Ground state of 9 logarithmic charges on the interval (0, 1) beside 2 fixed charges

9 classical unit charges move on the interval (0, 1), with the pair energy −ln|x − x′|. Each also has the energy U(x) = −(3/2) ln|x| − 5 ln|x − 1|, from a charge 3/2 fixed at 0 and a charge 5 fixed at 1. Find the lowest energy E₀, and how close small clusters come to it from below.

Bounds are rounded outwards (lower ones down, upper ones up). Gaps come from the printed bounds.

With the order fixed, every term is convex, so the energy lies above its tangent plane and a stationary point is that sector's minimum. Following Stieltjes, let y = Π(x − x_i). The force on x_i from the other mobile charges is y″/(2y′), and must equal U′ = −(3/2)/x − 5/(x − 1). So (x² − x)y″ + (13x − 3)y′ vanishes at all 9 zeros of y, and is a multiple of y. The leading power fixes the factor as 189.

The operator acts as x ↦ 13x − 3, x² ↦ 28x² − 8x, x³ ↦ 45x³ − 15x², x⁴ ↦ 64x⁴ − 24x³, x⁵ ↦ 85x⁵ − 35x⁴, x⁶ ↦ 108x⁶ − 48x⁵, x⁷ ↦ 133x⁷ − 63x⁶, x⁸ ↦ 160x⁸ − 80x⁷, x⁹ ↦ 189x⁹ − 99x⁸. Matching powers from the top, each coefficient is the one before times −99/29, −10/7, −7/9, −6/13, −7/25, −1/6, −15/161, −1/22, −1/63, so y is proportional to the shifted Jacobi polynomial 910455x⁹ − 3108105x⁸ + 4440150x⁷ − 3453450x⁶ + 1593900x⁵ − 446292x⁴ + 74382x³ − 6930x² + 315x − 5, with zeros at 0.032, 0.084, 0.157, 0.247, 0.35, 0.462, 0.578, 0.695, 0.808.

The energy needs only symmetric functions. The discriminant Π(x_i − x_j)² is 2²²·3⁴·5⁻⁵·7⁻⁸·13⁻¹⁰·17⁷·23⁻¹⁰·29⁻¹⁶, while |y(0)| = 3⁻¹·7⁻¹·13⁻¹·23⁻¹·29⁻¹ and |y(1)| = 2²·3⁻¹·7⁻¹·17·23⁻¹·29⁻¹. So
E₀ = −21 ln 2 + 4.5 ln 3 + 2.5 ln 5 + 10.5 ln 7 + 6.5 ln 13 − 8.5 ln 17 + 11.5 ln 23 + 14.5 ln 29,
which lies between 92.317146 and 92.317147.

Cluster bounds, for comparison. Averaging over all subsets of m charges, E is 72/(m(m − 1)) times the mean energy of a subset in the weaker field tU, with t = (m − 1)/8. The same equation gives a subset's minimum, here for some of the m. The last column is the gap per pair, relative to the unit coupling.
m | t | polynomial | best positions | minimum | factor | lower bound | gap
2 | 1/8 | 203x² − 154x + 11 | 0.08, 0.679 | 1.82096 | 36 | 65.554 | 74%
3 | 1/4 | 725x³ − 825x² + 231x − 11 | 0.06, 0.348, 0.73 | 6.42512 | 12 | 77.101 | 42%
4 | 3/8 | 1138627x⁴ − 1727572x³ + 820050x² − 130900x + 4675 | 0.05, 0.226, 0.485, 0.757 | 13.760834 | 6 | 82.565 | 27%
6 | 5/8 | … | 0.039, 0.132, 0.269, 0.435, 0.613, 0.786 | 36.75680 | 12/5 | 88.216 | 11%
8 | 7/8 | … | 0.034, 0.095, 0.182, 0.29, 0.413, 0.543, 0.675, 0.803 | 70.97346 | 9/7 | 91.251 | 3.0%